A quantum dot of 23 unit cubes in three layers

Layer 1:
· · · A ·
· B C D ·
E F G H I
· · J · ·

Layer 2:
· · · · ·
· K L M ·
· N O P ·
· Q · · ·

Layer 3:
· · · · ·
· R S T ·
· U V · ·
· W · · ·

Layers are stacked along z, with x to the right and y up the page. Bound the lowest eigenvalue λ of the continuum −∇² in the union of A to W, with ψ = 0 on its surface. Then bound the probabilities of some well-occupied cubes.

Bounds, including those on probabilities, are rounded outwards (lower ones down, upper ones up). Gaps and the probabilities' ranges come from the printed bounds.

Enlarging the dot lowers λ, so the enclosing 5×4×3 box gives λ ≥ π²(1/25 + 1/16 + 1/9) ≥ 2.108. The ball of the same volume 23, with a radius just under 1.7642, lies lower too (Faber–Krahn), so λ ≥ π²/1.7642² ≥ 3.171. Along a wall-to-wall chord of length ℓ, the kinetic energy is at least π²/ℓ² per unit probability. Summed over the axis-parallel chords through a point, 1/ℓ² is 1/25 + 1/9 + 1/9 = 59/225 in G; 1/9 + 1/9 + 1/9 = 1/3 in C, D, K, N and R; 1/25 + 1/9 + 1/4 = 361/900 in F and H; 1/9 + 1/9 + 1/4 = 17/36 in B, L, M, O, S and U; 1/9 + 1/4 + 1/4 = 11/18 in P and V; 1/9 + 1/9 + 1 = 11/9 in T; and no less in A, E, I, J, Q and W. So λ ≥ 59π²/225 ≥ 2.588.

A plane section, which costs at least its own lowest level (certified separately), can replace two of the chords. Each cube then pays for its section and for the chord normal to it.

normal | sections and their lower bounds | a cheapest cube | λ ≥
x | BFKNQRUW 2.72; CGJLOSV 3.47; ADHMPT 4.47; E, I 19.73 | F: 2.72 + π²/25 | 3.11
y | BCDKLMRST 2.19; EFGHINOPUV 2.65; QW 12.33; A, J 19.73 | C: 2.19 + π²/9 | 3.28
z | ABCDEFGHIJ 3.08; KLMNOPQ 3.47; RSTUVW 4.48 | B: 3.08 + π²/9 | 4.17

The inscribed 3×2×2 box BCDFGHKLMNOP gives λ ≤ 11π²/18 ≤ 6.032. A better trial state mixes the normalized ground states of four boxes, each extended by zero: u₁ on BCDFGHKLMNOP (3×2×2, level 6.032), u₂ on BCFGKLNORSUV (2×2×3, level 6.032), u₃ on BCDKLMRST (3×1×3, level 12.07) and u₄ on KNQRUW (1×3×2, level 13.44). Where they overlap, (∫uᵢuⱼ, ∫∇uᵢ·∇uⱼ) is (0.656, 3.06) for u₁u₂; (0.486, 2.27) for u₁u₃ and u₂u₃; (0.0923, −0.0253) for u₁u₄; (0.394, 1.84) for u₂u₄; (0.103, 0.342) for u₃u₄. These are rounded to the safe side, and ψ = 10u₁ + 10u₂ + u₃ + u₄ has ∫ψ² ≥ 362.572 and ∫|∇ψ|² ≤ 1971.688, so λ ≤ 5.439.

Hersch's method gives each shared face its own number p, and adds p∫ψ² over that face to the energy on one side and −p∫ψ² on the other, which changes nothing in total. Each cube then separates into intervals with these Robin coefficients at their ends (∞ at walls), and λ is at least the lowest cube's level. The table gives each interval's two coefficients and its ground state, with rounded constants and coordinates measured within the cube, and adds up the exact levels, each rounded down.

cube | x ends: ground state | y | z | level ≥
A | (∞, ∞): sin(πx) | (−3.8, ∞): sinh(3.80(1−y)) | (∞, ∞): sin(πz) | 9.86 − 14.42 + 9.86 = 5.30
B | (∞, −0.4): sin(1.26x) | (−0.4, ∞): sin(1.26(1−y)) | (∞, −0.4): sin(1.26z) | 1.59 + 1.59 + 1.59 = 4.77
C | (0.4, 0.5): cos(0.914x − 0.41) | (−0.1, ∞): sin(1.50(1−y)) | (∞, −0.4): sin(1.26z) | 0.83 + 2.26 + 1.59 = 4.68
D | (−0.5, ∞): sin(1.17(1−x)) | (−0.3, 3.8): sin(1.02(1−y) + 0.26) | (∞, −0.1): sin(1.50z) | 1.35 + 1.04 + 2.26 = 4.65
E | (∞, −3.8): sinh(3.80x) | (∞, ∞): sin(πy) | (∞, ∞): sin(πz) | −14.42 + 9.86 + 9.86 = 5.30
F | (3.8, −0.7): sin(0.463x + 0.12) | (∞, 0.4): sin(1.79y) | (∞, −0.5): sin(1.17z) | 0.21 + 3.20 + 1.35 = 4.76
G | (0.7, 0.8): cos(1.15x − 0.55) | (3.8, 0.1): sin(1.31y + 0.33) | (∞, −0.4): sin(1.26z) | 1.32 + 1.72 + 1.59 = 4.63
H | (−0.8, 3.8): sinh(0.141(1−x) + 0.037) | (∞, 0.3): sin(1.74y) | (∞, −0.3): sin(1.35z) | −0.03 + 3.03 + 1.82 = 4.82
I | (−3.8, ∞): sinh(3.80(1−x)) | (∞, ∞): sin(πy) | (∞, ∞): sin(πz) | −14.42 + 9.86 + 9.86 = 5.30
J | (∞, ∞): sin(πx) | (∞, −3.8): sinh(3.80y) | (∞, ∞): sin(πz) | 9.86 − 14.42 + 9.86 = 5.30
K | (∞, −0.4): sin(1.26x) | (−0.2, ∞): sin(1.43(1−y)) | (0.4, 0.7): cos(0.995z − 0.38) | 1.59 + 2.05 + 0.99 = 4.63
L | (0.4, 0.8): cos(1.03x − 0.37) | (0, ∞): cos(πy/2) | (0.4, 0.9): cos(1.06z − 0.36) | 1.06 + 2.46 + 1.12 = 4.64
M | (−0.8, ∞): sin(0.759(1−x)) | (0.3, ∞): sin(1.74(1−y)) | (0.1, 1.7): sin(1.09(1−z) + 0.57) | 0.57 + 3.03 + 1.19 = 4.79
N | (∞, −0.2): sin(1.43x) | (3, 0.2): sin(1.31y + 0.41) | (0.5, 0.6): cos(1.00z − 0.46) | 2.05 + 1.71 + 1.00 = 4.76
O | (0.2, 1): cos(0.990x − 0.20) | (∞, 0): sin(πy/2) | (0.4, 1): cos(1.09z − 0.35) | 0.97 + 2.46 + 1.19 = 4.62
P | (−1, ∞): (1−x) | (∞, −0.3): sin(1.35y) | (0.3, ∞): sin(1.74(1−z)) | 1.82 + 3.03 = 4.85
Q | (∞, ∞): sin(πx) | (∞, −3): sinh(2.98y) | (∞, 0.8): sin(1.96z) | 9.86 − 8.91 + 3.83 = 4.78
R | (∞, −0.4): sin(1.26x) | (−0.1, ∞): sin(1.50(1−y)) | (−0.7, ∞): sin(0.921(1−z)) | 1.59 + 2.26 + 0.84 = 4.69
S | (0.4, 1.7): cos(1.25x − 0.31) | (0.2, ∞): sin(1.69(1−y)) | (−0.9, ∞): sin(0.542(1−z)) | 1.55 + 2.85 + 0.29 = 4.69
T | (−1.7, ∞): sinh(1.55(1−x)) | (∞, ∞): sin(πy) | (−1.7, ∞): sinh(1.55(1−z)) | −2.42 + 9.86 − 2.42 = 5.02
U | (∞, −0.1): sin(1.50x) | (2.4, 0.1): sin(1.19y + 0.46) | (−0.6, ∞): sin(1.05(1−z)) | 2.26 + 1.42 + 1.10 = 4.78
V | (0.1, ∞): sin(1.63(1−x)) | (∞, −0.2): sin(1.43y) | (−1, ∞): (1−z) | 2.66 + 2.05 = 4.71
W | (∞, ∞): sin(πx) | (∞, −2.4): sinh(2.36y) | (−0.8, ∞): sin(0.759(1−z)) | 9.86 − 5.56 + 0.57 = 4.87

Hence λ ≥ 4.62, set by O, which beats the planes' 4.17. Subdividing tightens this. Each row below uses the optimal p on its grid for the lower bound, and Rayleigh–Ritz with piecewise triquadratic functions for the upper one. Graded parts grow as 1:3:5 from both ends.

parts per side | numbers p | functions | lower | upper | gap/upper | time
1 | 37 | 81 | 4.71 | 5.03 | 6.4% | 9 ms
2 equal | 424 | 1011 | 4.79 | 4.97 | 3.6% | 50 ms
4 equal | 3904 | 9831 | 4.865 | 4.945 | 1.6% | 1.0 s
4 graded | 3904 | 9831 | 4.885 | 4.940 | 1.1% | 1.3 s
6 graded | 13752 | 35291 | 4.908 | 4.936 | 0.57% | 17 s

Add a potential ±v where the ground state has probability P. As a trial state it gives λ(±v) ≤ λ ± vP, so with λ ≤ 4.936, Hersch's lower bounds on λ(+v) and λ(−v) confine P.

place | v | λ(+v) ≥ | λ(−v) ≥ | proved range of P | best trial state
L | 2 | 5.206 | 4.481 | 13.5% to 22.8% | 18.1%
O | 2 | 5.210 | 4.482 | 13.7% to 22.7% | 17.9%
N | 2 | 5.046 | 4.659 | 5.5% to 13.9% | 9.4%